A parabolic quantum dot with Rashba coupling in a magnetic field

An electron in the continuum plane has H = ½π² + 18r² + 0.25(σ_xπ_y − σ_yπ_x) + ½σ_z, with π = p + 1.75(−y, x) for a field B = 3.5, Pauli matrices σ and ħ = m = e = 1. Enclose E, the second level with J = L_z + σ_z/2 = −1/2.

Bounds, including intermediate ones, are rounded outwards (lower ones down, upper ones up). Relative gaps and percentages come from the printed numbers.

The Fock–Darwin frequencies are Ω = √(36 + 3.0625) = 6.25 and Ω ± B/2 = 8 and 4.5. With n₊ and n₋ circular quanta, L_z = n₊ − n₋ and the energy is 6.25 + 8n₊ + 4.5n₋ + ½σ_z. The coupling raises n₊ while turning ↑ to ↓, with the squared element (0.25·8)²(n₊ + 1)/6.25 = 0.64(n₊ + 1), and raises n₋ while turning ↓ to ↑, with 0.2025(n₋ + 1). The sector is a chain with energies aᵢ and bonds bᵢ from i to i + 1:
i | n₊, n₋, spin | aᵢ | bᵢ²
0 | 0, 0, ↓ | 5.75 | 0.2025
1 | 0, 1, ↑ | 11.25 | 0.64
2 | 1, 1, ↓ | 18.25 | 0.405
3 | 1, 2, ↑ | 23.75 | 1.28
4 | 2, 2, ↓ | 30.75 | 0.6075
5 | 2, 3, ↑ | 36.25 | 1.92
6 | 3, 3, ↓ | 43.25 | 0.81

Cutting the chain gives upper bounds. For lower bounds, Cauchy–Schwarz trades each bond b of the tail for shifts −w and −b²/w of its two sites. If the tail then stays above ε, there are at most as many levels below ε as negative pivots dᵢ = aᵢ − ε − bᵢ²/dᵢ₊₁.

Keep 3 sites, with w alternating between 0.033 and 0.066 from b₂ on. Site 3 becomes 23.75 − 0.066 − 0.405/0.033 ≥ 11.41127, and site 4 becomes 30.75 − 0.033 − 1.28/0.066 ≥ 11.32306. Every two sites these rise by 6.4 and 2.8. At ε = 11.19602:
  d₂ = 7.05398 − 0.033 ≈ 7.02098
  d₁ = 0.05398 − 0.64/7.02098 ≈ −0.0371754
  d₀ = −5.44602 + 0.2025/0.0371754 ≈ 0.0011
With one negative pivot, E ≥ 11.19602. The plain cut at ε = 11.19645 has
  d₂ = 7.05355
  d₁ = 0.05355 − 0.64/7.05355 ≈ −0.03718445
  d₀ = −5.44645 + 0.2025/0.03718445 ≈ −0.00063
With two negative pivots, E ≤ 11.19645.

Keep 5 sites, with w alternating between 0.025 and 0.06 from b₄ on. Site 5 becomes 36.25 − 0.06 − 0.6075/0.025 ≥ 11.8900000000, and site 6 becomes 43.25 − 0.025 − 1.92/0.06 ≥ 11.2250000000. Every two sites these rise by 4.4 and 1.8. At ε = 11.1960348565:
  d₄ = 19.5539651435 − 0.025 ≈ 19.5289651
  d₃ = 12.5539651435 − 1.28/19.5289651 ≈ 12.488421476
  d₂ = 7.0539651435 − 0.405/12.488421476 ≈ 7.02153510414
  d₁ = 0.0539651435 − 0.64/7.02153510414 ≈ −0.037183015771
  d₀ = −5.4460348565 + 0.2025/0.037183015771 ≈ 0.0000000011
With one negative pivot, E ≥ 11.1960348565. The plain cut at ε = 11.1960348593 has
  d₄ = 19.5539651407
  d₃ = 12.5539651407 − 1.28/19.55396514 ≈ 12.488505272
  d₂ = 7.0539651407 − 0.405/12.488505272 ≈ 7.02153531894
  d₁ = 0.0539651407 − 0.64/7.02153531894 ≈ −0.0371830157828
  d₀ = −5.4460348593 + 0.2025/0.0371830157828 ≈ −0.0000000034
With two negative pivots, E ≤ 11.1960348593.

In exact arithmetic, with gaps relative to the oscillator energy 6.25:
sites | first w | lower | upper | relative gap | seconds
2 | 0.092 | 11.195 | 11.287 | 0.015 | 0.04
3 | 0.033 | 11.19602 | 11.19645 | 6.9e-5 | 0.04
4 | 0.066 | 11.1960348 | 11.1960371 | 3.7e-7 | 0.04
5 | 0.025 | 11.1960348565 | 11.1960348593 | 4.5e-10 | 0.04

The eigenstate's weights on sites 0 to 4 are about 0.0067, 0.9805, 0.0127, 3.3e-5 and 1.1e-7 (uncertified). They give ⟨σ_z⟩ ≈ 0.961. Second-order perturbation theory from site 1 gives 11.25 + 0.2025/5.5 − 0.64/7 ≈ 11.195390, which is below the best lower bound by 0.010% of 6.25.

The lowest level at six values of J:
J | without the coupling | lower | upper
3/2 | 14.75 | 14.57129 | 14.57130
1/2 | 6.75 | 6.65953 | 6.65954
−1/2 | 5.75 | 5.71308 | 5.71309
−3/2 | 10.25 | 10.17666 | 10.17667
−5/2 | 14.75 | 14.64070 | 14.64071
−7/2 | 19.25 | 19.10520 | 19.10521
Of these, J = −1/2 is the lowest. Any other J has n₊ ≥ 2 or n₋ ≥ 4, so its quanta carry at least 16. Completing squares with a share 0.05 of that energy absorbs the coupling, and leaves at least 6.25 + 0.95·16 + min(0.5 − 0.08/0.05, −0.5 − 0.045/0.05) ≥ 20.050, so J = −1/2 is the ground state.